Certifying the spin gap of a C₁₀H₁₀ hydrocarbon with one pentagon in the extended Hubbard model

The molecule is C₁₀H₁₀, with the SMILES C=CC1=CC(=C)C(C=C)=C1. Its 10 carbons, numbered in that order, have one π orbital each, and the 10 bonds are 1–2–3–4–5–6, 7–8–9, 3–10, 5–7 and 7–10. The Hamiltonian is H = −t Σ hᵢⱼ + U Σ nᵢ↑nᵢ↓ + V Σ (nᵢ − 1)(nⱼ − 1), where hᵢⱼ = Σσ (c†ᵢσ cⱼσ + h.c.) hops along a bond. Here t = 1, U = 4 and V = 1.5 on the bonds, so energies are in units of t.

For 10 π electrons in this finite lattice model, E(S) is the lowest energy with total spin S. Which spin lies lowest, and by how much?

Bounds are rounded outwards (lower ones down, upper ones up). Gaps and ratios come from the rounded numbers.

The Hückel levels are −2.317, −1.556, −1.192, −0.721, −0.403, 0.214, 0.808, 1.144, 1.969 and 2.055, so 10 free electrons close a shell below a gap of 0.617. Atom by atom, the frontier orbitals are (0.33, 0.13, −0.28, −0.53, 0.07, 0.16, 0.39, −0.19, −0.47, 0.28) at −0.403 and (0.24, −0.05, −0.23, 0.37, 0.15, −0.69, 0.29, 0.06, −0.30, −0.27) at 0.214. The odd ring on atoms 3, 4, 5, 7 and 10 puts the graph outside Lieb's theorem. The table has the first four of the six possible spins.

S | multiplets | free electrons | E(S) ≤ (Lanczos vector)
0 | 19,404 | −12.38 | −7.230
1 | 29,700 | −11.76 | −6.878
2 | 12,375 | −10.23 | −5.954
3 | 1,925 | −7.90 | −4.568

The trial states suggest Δ = E(1) − E(0) ≈ 0.352, but a positive lower bound on Δ needs a lower bound on E(1) above −7.230. We minimize ⟨H⟩ over moments for which ⟨A†B⟩ is a positive semidefinite matrix, and verify the dual solution in interval arithmetic. The sector enters as ⟨A†Z⟩ = 0 for Z = Σnᵢ − 10 and the total Sᶻ − S and S⁺, which annihilate a multiplet's top state. Rung 0 draws A and B from 1, cᵢσ, nᵢ, nᵢ↑nᵢ↓, cᵢ↑cᵢ↓ and the spins Sᵢ, and each later rung adds a family, all together with adjoints, spin-rotated images and i ↔ j.

rung | added | moments | seconds | E(0) ≥ | E(1) ≥ | Δ ≥ | Δ ≤
0 | – | 335 and 615 | 0.5 | −12.261 | −11.709 | −4.479 | 5.383
1 | nᵢ↓cᵢ↑ on the 10 atoms | 470 and 885 | 1.1 | −9.925 | −9.535 | −2.305 | 3.047
2 | c†ᵢσ cⱼσ′ and cᵢσ cⱼσ′ on the 10 bonds | 1021 and 2365 | 10 | −8.108 | −7.674 | −0.444 | 1.230
3 | Sᶻᵢcⱼ↑ + S⁻ᵢcⱼ↓ on the 10 bonds | 1469 and 3261 | 18 | −7.838 | −7.488 | −0.258 | 0.960

No rung proves Δ > 0: the last leaves 0.610 between the bounds on E(1), which is 1.7 times the expected gap. The differences of each rung's two lower bounds, 0.390, 0.434 and 0.350 from rung 1 on, are only estimates. At rung 1, a rotation-invariant mixture with only ⟨S²⟩ ≥ 2 has 470 moments and gives E(1) ≥ −9.925, a loss of 0.390. Keeping Sᶻ = 1 but dropping the condition on S⁺ gives −9.535, with no loss at these digits.

Some uncertified moments at rung 3, beside the trial states', are:

moment | S = 0, optimum | S = 0, trial | S = 1, optimum | S = 1, trial
⟨Sᶻ₁⟩ | 0.000 | 0.000 | 0.112 | 0.077
⟨Sᶻ₂⟩ | 0.000 | 0.000 | 0.007 | −0.017
⟨Sᶻ₃⟩ | 0.000 | 0.000 | 0.047 | 0.045
⟨Sᶻ₄⟩ | 0.000 | 0.000 | 0.198 | 0.292
⟨Sᶻ₅⟩ | 0.000 | 0.000 | −0.036 | −0.111
⟨Sᶻ₆⟩ | 0.000 | 0.000 | 0.298 | 0.327
⟨Sᶻ₇⟩ | 0.000 | 0.000 | 0.105 | 0.206
⟨Sᶻ₈⟩ | 0.000 | 0.000 | −0.007 | −0.077
⟨h₁₂⟩ | 1.522 | 1.571 | 1.397 | 1.504
⟨h₂₃⟩ | 0.794 | 0.706 | 0.885 | 0.776
⟨h₃₄⟩ | 1.218 | 1.371 | 0.916 | 0.653
⟨h₃,₁₀⟩ | 0.945 | 0.698 | 1.116 | 1.304
⟨h₄₅⟩ | 0.947 | 0.708 | 1.081 | 1.052
⟨h₅₆⟩ | 1.288 | 1.493 | 1.054 | 1.127
⟨h₅₇⟩ | 0.779 | 0.579 | 0.844 | 0.750
⟨h₇₈⟩ | 0.852 | 0.728 | 0.988 | 0.966
electrons per orbital at −0.721 | 1.818 | 1.769 | 1.729 | 1.750
electrons per orbital at −0.403 | 1.635 | 1.738 | 1.152 | 1.072
electrons per orbital at 0.214 | 0.423 | 0.346 | 0.921 | 0.971
electrons per orbital at 0.808 | 0.152 | 0.184 | 0.210 | 0.235

For other values of V the first rungs give these lower bounds on Δ.

V | E(0) ≤ | E(1) ≤ | difference | rung 1 | rung 2
0 | −5.594 | −5.356 | 0.238 | −0.611 | −0.466
0.5 | −6.047 | −5.783 | 0.264 | −1.046 | −0.455
1 | −6.581 | −6.282 | 0.299 | −1.602 | −0.443
2 | −8.065 | −7.628 | 0.437 | −3.227 | −0.532
4 | −16.713 | −15.434 | 1.279 | −5.502 | −1.036